6 to 50 fermions held together by a power-law potential in two dimensions

N identical fermions move in the two-dimensional continuum at zero total momentum, with H = Σpᵢ²/2m + Σv(rᵢⱼ) over all pairs and v(r) = r⁴. Units are ħ = m = 1. They have four spin states. Bound the bottom E of the spectrum when these hold 3 + 1 + 1 + 1, 4 + 4 + 4 + 1, 10 + 10 + 7 + 2 or 19 + 12 + 12 + 7 particles.

Bounds are rounded outwards (lower ones down, upper ones up), with each boson energy in the summary rounded up. Gaps come from the printed numbers.

Pairs. At zero total momentum H is the sum over pairs of ap² + v with a = 2/N (Hall–Post), so an even pair is above that operator's lowest even level, and an odd pair above its lowest odd one. Even pairs outnumber odd ones by at most Σ(column − row) over the Young diagram whose columns are the spin populations.
Stars. H is also half the sum, over each choice of a central particle, of the others moving independently around it in ap² + v with a = 1/(N − 1) (Lévy-Leblond). They must fill its levels by Pauli's rule. Let Fₙ be the sum of the lowest n states; labels such as 1p count the levels within a partial wave. A spin state with n particles then contributes [(N − n)Fₙ + nFₙ₋₁]/2.
Upper bounds come from determinants of oscillator orbitals, the lowest being exp(−r²/2s), filled in the order x, y, xx, xy, …. With Q quanta, their internal kinetic energy is (Q + (N − 1))/2s, and their potential energy is a sum of Talmi integrals Iₖ, the means of v in the densities r²ᵏ exp(−r²/2s). As v is convex in r², any tangent α + λr² lies below it, and that solvable problem bounds E from the same side (envelope theory).

N = 3 + 1 + 1 + 1. At a = 1/3 the even and odd levels are at least 1.127 and 2.593. The diagram gives 3, so at least 6 of the 15 pairs are odd, and E ≥ 9 × 1.127 + 6 × 2.593 ≥ 25.70. At a = 1/5 the lowest states are at or above 0.801 (1s) and 1.844 (1p ×2), so E ≥ 1.5 F₃ + 1.5 F₂ + 7.5 F₁ = 1.5 × 4.489 + 1.5 × 2.645 + 7.5 × 0.801 ≥ 16.70. The determinant has Q = 2 and ⟨H⟩ = 3.5/s + 9I₀ + 6I₁. At s = 0.201, I₀, I₁, … ≈ 0.3232, 0.9696, so ⟨H⟩ ≈ 17.41 + 8.73 and E ≤ 26.14. The tangent at r = 0.829 has α ≈ −0.47230 and λ ≈ 1.3745, so E ≥ 15α + 7√(12λ) ≥ 21.34.

N = 4 + 4 + 4 + 1. At a = 2/13 the even and odd levels are at least 0.673 and 1.548. The diagram gives −3, so on average at least 40.5 of the 78 pairs are odd, and E ≥ 37.5 × 0.673 + 40.5 × 1.548 ≥ 87.9. At a = 1/12 the lowest states are at or above 0.447 (1s), 1.029 (1p ×2) and 1.703 (1d ×2), so E ≥ 13.5 F₄ + 6 F₃ + 6 F₁ = 13.5 × 4.208 + 6 × 2.505 + 6 × 0.447 ≥ 74.5. The determinant has Q = 12 and ⟨H⟩ = 12/s + (1923/64)I₀ + (525/16)I₁ + (165/32)I₂ + (81/16)I₃ + (315/64)I₄. At s = 0.138, I₀, I₁, … ≈ 0.1524, 0.4571, 0.9141, 1.524, 2.285, so ⟨H⟩ ≈ 86.96 + 43.25 and E ≤ 130.3. The tangent at r = 0.821 has α ≈ −0.4543 and λ ≈ 1.348, so E ≥ 78α + 24√(26λ) ≥ 106.6.

N = 10 + 10 + 7 + 2. At a = 2/29 the even and odd levels are at least 0.3943 and 0.9071. The diagram gives −82, so at least 244 of the 406 pairs are odd, and E ≥ 162 × 0.3943 + 244 × 0.9071 ≥ 285.2. At a = 1/28 the lowest states are at or above 0.2542 (1s), 0.5850 (1p ×2), 0.9682 (1d ×2), 1.0335 (2s), 1.3928 (1f ×2) and 1.4978 (2p ×2), so E ≥ 19 F₁₀ + 10 F₉ + 11 F₇ + 3.5 F₆ + 13.5 F₂ + F₁ = 19 × 10.1753 + 10 × 8.6775 + 11 × 5.7869 + 3.5 × 4.3941 + 13.5 × 0.8392 + 1 × 0.2542 ≥ 370.7. The determinant has Q = 52 and ⟨H⟩ ≈ 40/s + 23345 s². At s = 0.095, ⟨H⟩ ≈ 421.1 + 210.7 and E ≤ 631.8. The tangent at r = 0.809 has α ≈ −0.4283 and λ ≈ 1.309, so E ≥ 406α + 80√(58λ) ≥ 523.1.

N = 19 + 12 + 12 + 7. At a = 1/25 the even and odd levels are at least 0.2742 and 0.6309. The diagram gives −267, so at least 746 of the 1225 pairs are odd, and E ≥ 479 × 0.2742 + 746 × 0.6309 ≥ 601.9. At a = 1/49 the lowest states are at or above 0.1751 (1s), 0.4028 (1p ×2), 0.6667 (1d ×2), 0.7116 (2s), 0.9591 (1f ×2), 1.0314 (2p ×2), 1.2753 (1g ×2), 1.3674 (2d ×2), 1.3991 (3s), 1.6123 (1h ×2) and 1.7199 (2f ×2), so E ≥ 15.5 F₁₉ + 9.5 F₁₈ + 38 F₁₂ + 12 F₁₁ + 21.5 F₇ + 3.5 F₆ = 15.5 × 20.3556 + 9.5 × 18.6357 + 38 × 9.5573 + 12 × 8.2820 + 21.5 × 3.9848 + 3.5 × 3.0257 ≥ 1051.3. The determinant has Q = 127 and ⟨H⟩ ≈ 88/s + (1.1225×10⁵) s². At s = 0.0732, ⟨H⟩ ≈ 1202.2 + 601.5 and E ≤ 1803.7. The tangent at r = 0.799 has α ≈ −0.40756 and λ ≈ 1.2768, so E ≥ 1225α + 176√(100λ) ≥ 1489.4.

Summary. The first bound puts every pair in the even level. The gap is between the best lower bound and the upper one, relative to the trial state's kinetic energy.
N | no Pauli rule | parity | stars | envelope | upper bound | gap
3 + 1 + 1 + 1 | 16.90 | 25.70 | 16.70 | 21.34 | 26.14 | 2.5% (parity)
4 + 4 + 4 + 1 | 52.4 | 87.9 | 74.5 | 106.6 | 130.3 | 27% (envelope)
10 + 10 + 7 + 2 | 160.0 | 285.2 | 370.7 | 523.1 | 631.8 | 26% (envelope)
19 + 12 + 12 + 7 | 335.8 | 601.9 | 1051.3 | 1489.4 | 1803.7 | 26% (envelope)
Subtracting the energy of a Gaussian state of as many bosons proves that antisymmetry costs at least 25.70 − 17.18 = 8.52 for N = 6, 106.6 − 53.4 = 53.2 for N = 13, 523.1 − 162.6 = 360.5 for N = 29 and 1489.4 − 341.2 = 1148.2 for N = 50.